Bazley against Temple for masses 2, 1 and 20 and charges −3/4, −1 and 2

In the 3D continuum (ħ = 1), three particles with masses 2, 1 and 20 and charges −3/4, −1 and 2 have
H = p₁²/4 + p₂²/2 + p₃²/40 + 3/(4r₁₂) − 3/(2r₁₃) − 2/r₂₃.
E is the bottom of the spectrum at zero total momentum.

Final and intermediate bounds are rounded outwards (lower ones down, upper ones up), with the masses around a fixed centre rounded up. Gaps come from the printed bounds.

1. Bazley's projection. Since p₃² = (p₁ + p₂)² = p₁²/3 − p₂²/2 + (3/2)((2/3)p₁ + p₂)², the kinetic energy is at least that of masses 1.94 and 1.03 around a fixed centre. Without 3/(4r₁₂) the ground state is exp(−2.91r₁₃ − 2.06r₂₃), at −2.1825 − 2.06 = −4.2425, and the next level is 1.545 higher. That alone gives E ≥ −4.243. The bare ground state has ⟨r₁₂⟩ = 3/5.82 + 3/4.12 − (3·2.91² + 7·2.91·2.06 + 3·2.06²)/(2·4.97³) ≤ 0.9174, so by Cauchy–Schwarz 3/(4r₁₂) is at least (3/4)/0.9174 times its projector. That lifts this one state and leaves the next level where it is.
E ≥ −4.2425 + min((3/4)/0.9174, 1.545) ≥ −3.425. It also shows that H's second level is at least −2.698.

2. Unscreened exponents. For ψ = exp(−2.73r₁₃ − 1.9r₂₃),
Hψ/ψ = −3.9447975 + 0.0015/r₁₃ − 0.005/r₂₃ + 3/(4r₁₂) − 0.25935·cos θ, with θ the angle at 3.
1/r₁₃ has mean and standard deviation 2.73, and 1/r₂₃ has 1.9; cos θ has mean 0 and variance 1/3. These are independent. Particle 2's cloud has the potential 1/r − (1.9 + 1/r)e^(−3.8r), and ⟨1/r₁₂²⟩ = ∫k dk/((1 + k²/29.8116)(1 + k²/14.44))².
⟨1/r₁₂⟩ = 2.73·1.9·(2.73² + 3·2.73·1.9 + 1.9²)/4.63³ ≈ 1.3913774
⟨1/r₁₂²⟩ = 2·5.187²·11.0629/3.8429² − 8·5.187⁴·ln(2.73/1.9)/3.8429³ ≈ 3.3252621, so Var(1/r₁₂) ≈ 1.3893
⟨1/(r₁₂r₁₃)⟩ = 2.73²·1.9·6.53/4.63² ≈ 4.3135029, so their covariance is about 0.51504
⟨1/(r₁₂r₂₃)⟩ = 1.9²·2.73·7.36/4.63² ≈ 3.3836519, so their covariance is about 0.74003
⟨cos θ/r₁₂⟩ = 5.187²/4.63³ ≈ 0.27108
H's mean is −3.9447975 + 0.0015·2.73 − 0.005·1.9 + (3/4)·1.3913774, between −2.907 and −2.906, so E ≤ −2.906. Its variance, about (0.0015·2.73)² + (0.005·1.9)² + 0.25935²/3 + (9/16)·1.3893 + 0.00225·0.51504 − 0.0075·0.74003 − 0.389025·0.27108, is at most 0.6942.
Temple's inequality, mean − variance/(second level − mean), gives E ≥ −2.907 − 0.6942/(2.906 − 2.698) ≥ −6.245.

3. Screened exponents. For ψ = exp(−2.5r₁₃ − 1.5r₂₃),
Hψ/ψ = −2.9 − 0.125/r₁₃ − 0.425/r₂₃ + 3/(4r₁₂) − 0.1875·cos θ.
1/r₁₃ has mean and standard deviation 2.5, and 1/r₂₃ has 1.5.
⟨1/r₁₂⟩ = 2.5·1.5·(2.5² + 3·2.5·1.5 + 1.5²)/4³ ≈ 1.15723
⟨1/r₁₂²⟩ = 2·3.75²·8.5/4² − 8·3.75⁴·ln(2.5/1.5)/4³ ≈ 2.31419, so Var(1/r₁₂) ≈ 0.97501
⟨1/(r₁₂r₁₃)⟩ = 2.5²·1.5·5.5/4² ≈ 3.22266, so their covariance is about 0.32959
⟨1/(r₁₂r₂₃)⟩ = 1.5²·2.5·6.5/4² ≈ 2.28516, so their covariance is about 0.54932
⟨cos θ/r₁₂⟩ = 3.75²/4³ ≈ 0.21973
H's mean is −2.9 − 0.125·2.5 − 0.425·1.5 + (3/4)·1.15723, between −2.983 and −2.982, so E ≤ −2.982. Its variance, about (0.125·2.5)² + (0.425·1.5)² + 0.1875²/3 + (9/16)·0.97501 − 0.1875·0.32959 − 0.6375·0.54932 − 0.28125·0.21973, is at most 0.5905.
Temple's inequality gives E ≥ −2.983 − 0.5905/(2.982 − 2.698) ≥ −5.063.

4. Retuned exponents, aimed at Temple's bound. For ψ = exp(−2.6r₁₃ − 1.63r₂₃),
Hψ/ψ = −3.2538725 − 0.07/r₁₃ − 0.2885/r₂₃ + 3/(4r₁₂) − 0.2119·cos θ.
1/r₁₃ has mean and standard deviation 2.6, and 1/r₂₃ has 1.63.
⟨1/r₁₂⟩ = 2.6·1.63·(2.6² + 3·2.6·1.63 + 1.63²)/4.23³ ≈ 1.239193
⟨1/r₁₂²⟩ = 2·4.238²·9.4169/4.1031² − 8·4.238⁴·ln(2.6/1.63)/4.1031³ ≈ 2.648396, so Var(1/r₁₂) ≈ 1.1128
⟨1/(r₁₂r₁₃)⟩ = 2.6²·1.63·5.86/4.23² ≈ 3.608703, so their covariance is about 0.38680
⟨1/(r₁₂r₂₃)⟩ = 1.63²·2.6·6.83/4.23² ≈ 2.636869, so their covariance is about 0.61698
⟨cos θ/r₁₂⟩ = 4.238²/4.23³ ≈ 0.23730
H's mean is −3.2538725 − 0.07·2.6 − 0.2885·1.63 + (3/4)·1.239193, between −2.977 and −2.976, so E ≤ −2.976. Its variance, about (0.07·2.6)² + (0.2885·1.63)² + 0.2119²/3 + (9/16)·1.1128 − 0.105·0.38680 − 0.43275·0.61698 − 0.31785·0.23730, is at most 0.5122.
Temple's inequality gives E ≥ −2.977 − 0.5122/(2.976 − 2.698) ≥ −4.820.

Result: −3.425 ≤ E ≤ −2.982. Relative to the trial state's total binding, 2.982, the gaps are 42.3% (no repulsion), 14.9% (Bazley), 109% (Temple, unscreened exponents), 69.8% (Temple, screened exponents) and 61.6% (Temple, retuned exponents). A large basis gives −3.011 (uncertified), 0.414 above the lower bound and 0.029 below the upper. By Eckart's inequality, the ground state's weight in exp(−2.5r₁₃ − 1.5r₂₃) is at least (2.982 − 2.698)/(3.425 − 2.698) ≥ 0.39.

Second case. Three particles with masses 2, 1 and 20 and charges −1, −1 and 3 have
H = p₁²/4 + p₂²/2 + p₃²/40 + 1/r₁₂ − 3/r₁₃ − 3/r₂₃.

1. Bazley's projection. Since p₃² = (p₁ + p₂)² = p₁²/2 − p₂² + 2((1/2)p₁ + p₂)², the kinetic energy is at least that of masses 1.91 and 1.06 around a fixed centre. Without 1/r₁₂ the ground state is exp(−5.73r₁₃ − 3.18r₂₃), at −8.595 − 4.77 = −13.365, and the next level is 3.5775 higher. That alone gives E ≥ −13.365. The bare ground state has ⟨r₁₂⟩ = 3/11.46 + 3/6.36 − (3·5.73² + 7·5.73·3.18 + 3·3.18²)/(2·8.91³) ≤ 0.5523, so by Cauchy–Schwarz 1/r₁₂ is at least 1/0.5523 times its projector.
E ≥ −13.365 + min(1/0.5523, 3.5775) ≥ −11.555. It also shows that H's second level is at least −9.788.

2. Unscreened exponents. For ψ = exp(−5.45r₁₃ − 2.86r₂₃),
Hψ/ψ = −12.4624775 − 0.0025/r₁₃ + 0.003/r₂₃ + 1/r₁₂ − 0.77935·cos θ, with θ the angle at 3.
1/r₁₃ has mean and standard deviation 5.45, and 1/r₂₃ has 2.86; cos θ has mean 0 and variance 1/3. These are independent. Particle 2's cloud has the potential 1/r − (2.86 + 1/r)e^(−5.72r), and ⟨1/r₁₂²⟩ = ∫k dk/((1 + k²/118.81)(1 + k²/32.7184))².
⟨1/r₁₂⟩ = 5.45·2.86·(5.45² + 3·5.45·2.86 + 2.86²)/8.31³ ≈ 2.299064
⟨1/r₁₂²⟩ = 2·15.587²·37.8821/21.5229² − 8·15.587⁴·ln(5.45/2.86)/21.5229³ ≈ 9.197034, so Var(1/r₁₂) ≈ 3.9113
⟨1/(r₁₂r₁₃)⟩ = 5.45²·2.86·11.17/8.31² ≈ 13.74074, so their covariance is about 1.2108
⟨1/(r₁₂r₂₃)⟩ = 2.86²·5.45·13.76/8.31² ≈ 8.882699, so their covariance is about 2.3074
⟨cos θ/r₁₂⟩ = 15.587²/8.31³ ≈ 0.42337
H's mean is −12.4624775 − 0.0025·5.45 + 0.003·2.86 + 2.299064, between −10.169 and −10.168, so E ≤ −10.168. Its variance, about (0.0025·5.45)² + (0.003·2.86)² + 0.77935²/3 + 3.9113 − 0.005·1.2108 + 0.006·2.3074 − 1.5587·0.42337, is at most 3.462.
Temple's inequality, mean − variance/(second level − mean), gives E ≥ −10.169 − 3.462/(10.168 − 9.788) ≥ −19.280.

3. Screened exponents. For ψ = exp(−5.3r₁₃ − 2.2r₂₃),
Hψ/ψ = −10.26575 − 0.085/r₁₃ − 0.69/r₂₃ + 1/r₁₂ − 0.583·cos θ.
1/r₁₃ has mean and standard deviation 5.3, and 1/r₂₃ has 2.2.
⟨1/r₁₂⟩ = 5.3·2.2·(5.3² + 3·5.3·2.2 + 2.2²)/7.5³ ≈ 1.876932
⟨1/r₁₂²⟩ = 2·11.66²·32.93/23.25² − 8·11.66⁴·ln(5.3/2.2)/23.25³ ≈ 6.219366, so Var(1/r₁₂) ≈ 2.6965
⟨1/(r₁₂r₁₃)⟩ = 5.3²·2.2·9.7/7.5² ≈ 10.65672, so their covariance is about 0.70898
⟨1/(r₁₂r₂₃)⟩ = 2.2²·5.3·12.8/7.5² ≈ 5.837255, so their covariance is about 1.7080
⟨cos θ/r₁₂⟩ = 11.66²/7.5³ ≈ 0.32227
H's mean is −10.26575 − 0.085·5.3 − 0.69·2.2 + 1.876932, between −10.358 and −10.357, so E ≤ −10.357. Its variance, about (0.085·5.3)² + (0.69·2.2)² + 0.583²/3 + 2.6965 − 0.17·0.70898 − 1.38·1.7080 − 1.166·0.32227, is at most 2.464.
Temple's inequality gives E ≥ −10.358 − 2.464/(10.357 − 9.788) ≥ −14.689.

4. Retuned exponents, aimed at Temple's bound. For ψ = exp(−5.4r₁₃ − 2.35r₂₃),
Hψ/ψ = −10.9183125 − 0.03/r₁₃ − 0.5325/r₂₃ + 1/r₁₂ − 0.6345·cos θ.
1/r₁₃ has mean and standard deviation 5.4, and 1/r₂₃ has 2.35.
⟨1/r₁₂⟩ = 5.4·2.35·(5.4² + 3·5.4·2.35 + 2.35²)/7.75³ ≈ 1.9833732
⟨1/r₁₂²⟩ = 2·12.69²·34.6825/23.6375² − 8·12.69⁴·ln(5.4/2.35)/23.6375³ ≈ 6.9230698, so Var(1/r₁₂) ≈ 2.9893
⟨1/(r₁₂r₁₃)⟩ = 5.4²·2.35·10.1/7.75² ≈ 11.523207, so their covariance is about 0.81299
⟨1/(r₁₂r₂₃)⟩ = 2.35²·5.4·13.15/7.75² ≈ 6.5290776, so their covariance is about 1.8682
⟨cos θ/r₁₂⟩ = 12.69²/7.75³ ≈ 0.34595
H's mean is −10.9183125 − 0.03·5.4 − 0.5325·2.35 + 1.9833732, between −10.349 and −10.348, so E ≤ −10.348. Its variance, about (0.03·5.4)² + (0.5325·2.35)² + 0.6345²/3 + 2.9893 − 0.06·0.81299 − 1.065·1.8682 − 1.269·0.34595, is at most 2.239.
Temple's inequality gives E ≥ −10.349 − 2.239/(10.348 − 9.788) ≥ −14.348.

Result: −11.555 ≤ E ≤ −10.357. Relative to the trial state's total binding, 10.357, the gaps are 29.0% (no repulsion), 11.6% (Bazley), 86.2% (Temple, unscreened exponents), 41.8% (Temple, screened exponents) and 38.5% (Temple, retuned exponents). A large basis gives −10.391 (uncertified). By Eckart's inequality, the ground state's weight in exp(−5.3r₁₃ − 2.2r₂₃) is at least (10.357 − 9.788)/(11.555 − 9.788) ≥ 0.32.